Delsarte–Yudin and Cohn–Woo three-point bounds for 12 axes on ℝP⁵ with the Riesz repulsion 1/r^(3/2)

N = 12 undirected axes in ℝ⁶ act as classical particles. Two at an angle θ have the distance r = sin θ. The energy E sums 1/r^(3/2) over all 66 pairs, and E₀ is its minimum.

Bounds are rounded outwards (lower ones down, upper ones up). The percentages that pairs and triples leave or close come from the printed bounds.

With t = cos²θ, a pair has f(t) = 1/(1 − t)^(3/4). The zonal polynomials of ℝP⁵ are P₁ = (6t − 1)/5, P₂ = (80t² − 48t + 3)/35, P₃ = (112t³ − 120t² + 30t − 1)/21, P₄ = (2304t⁴ − 3584t³ + 1680t² − 240t + 5)/165, … By the addition theorem, each structure factor S_k = 1 + (1/6) Σ_pairs P_k(t) is a sum of squares. For h = Σ c_k P_k,
E = 72 c₀ − 6 h(1) + Σ_pairs (f − h) + 6 Σ_(k≥1) c_k S_k,
so E₀ ≥ 72 c₀ − 6 h(1) if h ≤ f and c₁, c₂, … ≥ 0.

Where should h touch f? The uniform moments are ⟨t^j⟩ = 1/6, 1/16, … If S₁ to S_m vanished, a particle's 11 partners would have Σ t^j = 12⟨t^j⟩ − 1 = 1, −1/4, … up to j = m. Rule m, the Gauss or Radau quadrature for these sums, puts w partners at each root t of a polynomial. As f's derivatives are nonnegative, its Hermite interpolant there is an h ≤ f. Each has c_k ≥ 0, and proves E₀ ≥ 6 Σ w f. The last column is the rule's own 1 + Σ w P_(m+1)(t), which no real configuration can make negative. All entries are calculated from the unrounded t and w.
m | polynomial | t (w) | f(t) | lower bound | S_(m+1)
1 | 11t − 1 | 1/11 (11) | 1.074 | 70.8905 | 0.78
At m = 2, the rule has a root outside (0, 1). Rule 1 has S₃ = 1.4, S₄ = 0.64, S₅ = 1.2, S₆ = 0.92, S₇ = 0.98, and nothing negative up to k = 12, so by duality those degrees add nothing.

The tangent at t = 0.1 is, to 6 decimals,
h = 1.082226 + 0.901855(t − 0.1)
= 0.992041 + 0.901855t
= 1.14235 + 0.751546 P₁.
Here f − h = (t − 0.1)² f⁽²⁾(ξ)/2 ≥ 0, h(1) = 1.893896 and E₀ ≥ 70.885.

Rule 1 needs equiangular axes with Σ_z (x·z)(z·y) = 2 x·y. Among the 10 triangles on a pair, positive minus negative products of cosines would number 0/√t = 0, so 5 would be positive. About one particle, each of its partners would see others at azimuthal cosines 0.232 (×5), −0.432 (×5), so (from the unrounded values) their structure factors on S⁴ would start 0, 0, 1.16, 0.64, 1.35, 1.52.

For three distinct particles x, y, z let u = x·y, v = x·z, p = y·z − uv and q = (1 − u²)(1 − v²). The zonal polynomials of the azimuths about x become Q₀ = 1, Q₁ = p, Q₂ = (5p² − q)/4, Q₃ = (7p³ − 3pq)/4, Q₄ = (21p⁴ − 14p²q + q²)/8, Q₅ = (33p⁵ − 30p³q + 5pq²)/8, … Averaged over triples, for i, j of the parity of k, M_k[i, j] = 10⟨u^i v^j Q_k⟩ + ⟨u^(i+j) (1 − u²)^k⟩ is positive semidefinite, by the same addition theorem, and the Gram determinant requires q ≥ p². A semidefinite program adds this up to total degree D, and interval arithmetic verifies its bound (D = 20 lost precision and is left out).
D | moments | nearest shells t (w) with w > 0.06, uncertified | lower bound | seconds
8 | 14 | 0.09 (11) | no gain | 0.1
12 | 33 | 0.09 (11) | no gain | 0.5
16 | 63 | 0.09 (11) | no gain | 1.3

The best of 1000 numerical descents has, numerically, the same distances around every particle. Its pairs lie at t = 0 (×6), 1/10 (×60), where f = 1.000, 1.082. Its verified energy gives 70.8905 ≤ E₀ ≤ 70.9336. Random positions average 80.547, so the correlation energy (the amount that the upper bound saves) is 9.613. Pairs alone leave 0.45% of the correlation energy. Triples close 0% of that at D = 8, 0% at D = 12 and 0% at D = 16, leaving 0.45%.